Randomly cut springs in a harmonic square lattice: the zero-point energy

Atoms of mass 1 (A) and 2 (B) on an infinite square lattice with A and B atoms in a chessboard pattern move in two dimensions. A spring along the unit vector d costs ½K(d·(x_i − x_j))², with K = 2 to first neighbours (2 springs per atom) and K = 1 to second neighbours (2 springs per atom). Independently, with probability 1/2, each spring is removed.
Bound the quantum ground-state energy per atom, e, with ħ = 1.

Bounds and ranges, including those in percent, are rounded outwards (lower ends down, upper ends up). Gaps and other percentages come from the printed bounds.

Let ξ = 1 or 0 be the factor on a spring's stiffness, so that ξ_k = ⟨ξᵏ⟩ = 1/2 for every k ≥ 1. With D the force-constant matrix in mass-weighted coordinates, e = ½ tr √D per atom. This is 1.99739 to 1.99764 if every ξ = 1, and 0 if every ξ = 0. It is jointly concave in the ξ's and, as a trace norm, jointly convex in their square roots. By Jensen's inequality, the uniform crystal with ξ = 1/2 gives e ≤ 1.413, and that with ξ = 1/4 = ⟨√ξ⟩² gives e ≥ 0.998. The latter is also the energy of two pure domains, up to rounding.

At most μ₀ = 2 modes per atom can have ω > 0. The moments μ_k = tr Dᵏ per atom are sums over closed walks on the springs. Staying on one has the weight K(1/m_i + 1/m_j), and stepping to another at the same atom ±K/m times the cosine of their angle. Using one spring j times brings a factor ξ_j:
μ₁ = 9ξ₁ = 9/2
μ₂ = 23ξ₂ + (65/2)ξ₁² = 157/8
μ₃ = 63ξ₃ + (495/2)ξ₁ξ₂ + 81ξ₁³ = 207/2
μ₄ = 179ξ₄ + 890ξ₁ξ₃ + (3729/8)ξ₂² + (5273/4)ξ₁²ξ₂ + 97ξ₁⁴ = 4795/8

Now 2e sums ω over the modes, and μ_k sums ω²ᵏ. By Hölder's inequality, e ≤ ½√(μ₀μ₁) ≤ 1.500 and e ≥ ½√(μ₁³/μ₂) ≥ 1.077. Polynomials that are nonnegative for ω ≥ 0 and have no odd power beyond ω, summed over the modes, do better:
(ω − 1)²(ω − 2.5)²(ω² + 7ω + 14.75) = ω⁶ − 17ω⁴ + 138.1875ω² − 214.375ω + 92.1875 ≥ 0, so 428.75e ≤ 92.1875μ₀ + 138.1875μ₁ − 17μ₂ + μ₃, or e ≤ 1.344.
ω(ω − 1.5)²(ω − 2.5)²(316ω³ + 2528ω² + 7201ω + 7680) = 316ω⁸ − 5597ω⁶ + 36387.25ω⁴ − 129135.9375ω² + 108000ω ≥ 0, so 216000e ≥ 129135.9375μ₁ − 36387.25μ₂ + 5597μ₃ − 316μ₄, or e ≥ 1.189.

Such polynomials with n double roots need the moments up to μ_2n, and the best roots are Gauss nodes. The moments are exact, from an expansion in the fluctuations of ξ with the listed number of terms.
n | μ_2n/μ_(2n−1) | terms | e ≥ | e ≤ | gap/upper bound | seconds from n − 1 to n
2 | 5.79 | 1512 | 1.189 | 1.339 | 11% | 0.01
3 | 6.39 | 20312 | 1.227 | 1.306 | 6.0% | 0.08
4 | 6.73 | 232868 | 1.242 | 1.293 | 3.9% | 1
5 | 6.96 | 2733860 | 1.250 | 1.285 | 2.7% | 14
In all, 1.250 ≤ e ≤ 1.285.

The random mixture lies 25.1% to 28.7% above two pure domains. At other probabilities, with n = 4:
probability | μ₁ | μ₂ | e ≥ | e ≤ | excess over domains
0.1 | 8.1 | 47.025 | 1.8654 | 1.8798 | 3.7% to 4.6%
0.25 | 6.75 | 35.53125 | 1.6608 | 1.6825 | 10.8% to 12.4%
0.75 | 2.25 | 7.78125 | 0.6865 | 0.6940 | 37.4% to 39.0%
0.9 | 0.9 | 2.625 | 0.28708 | 0.28771 | 43.7% to 44.1%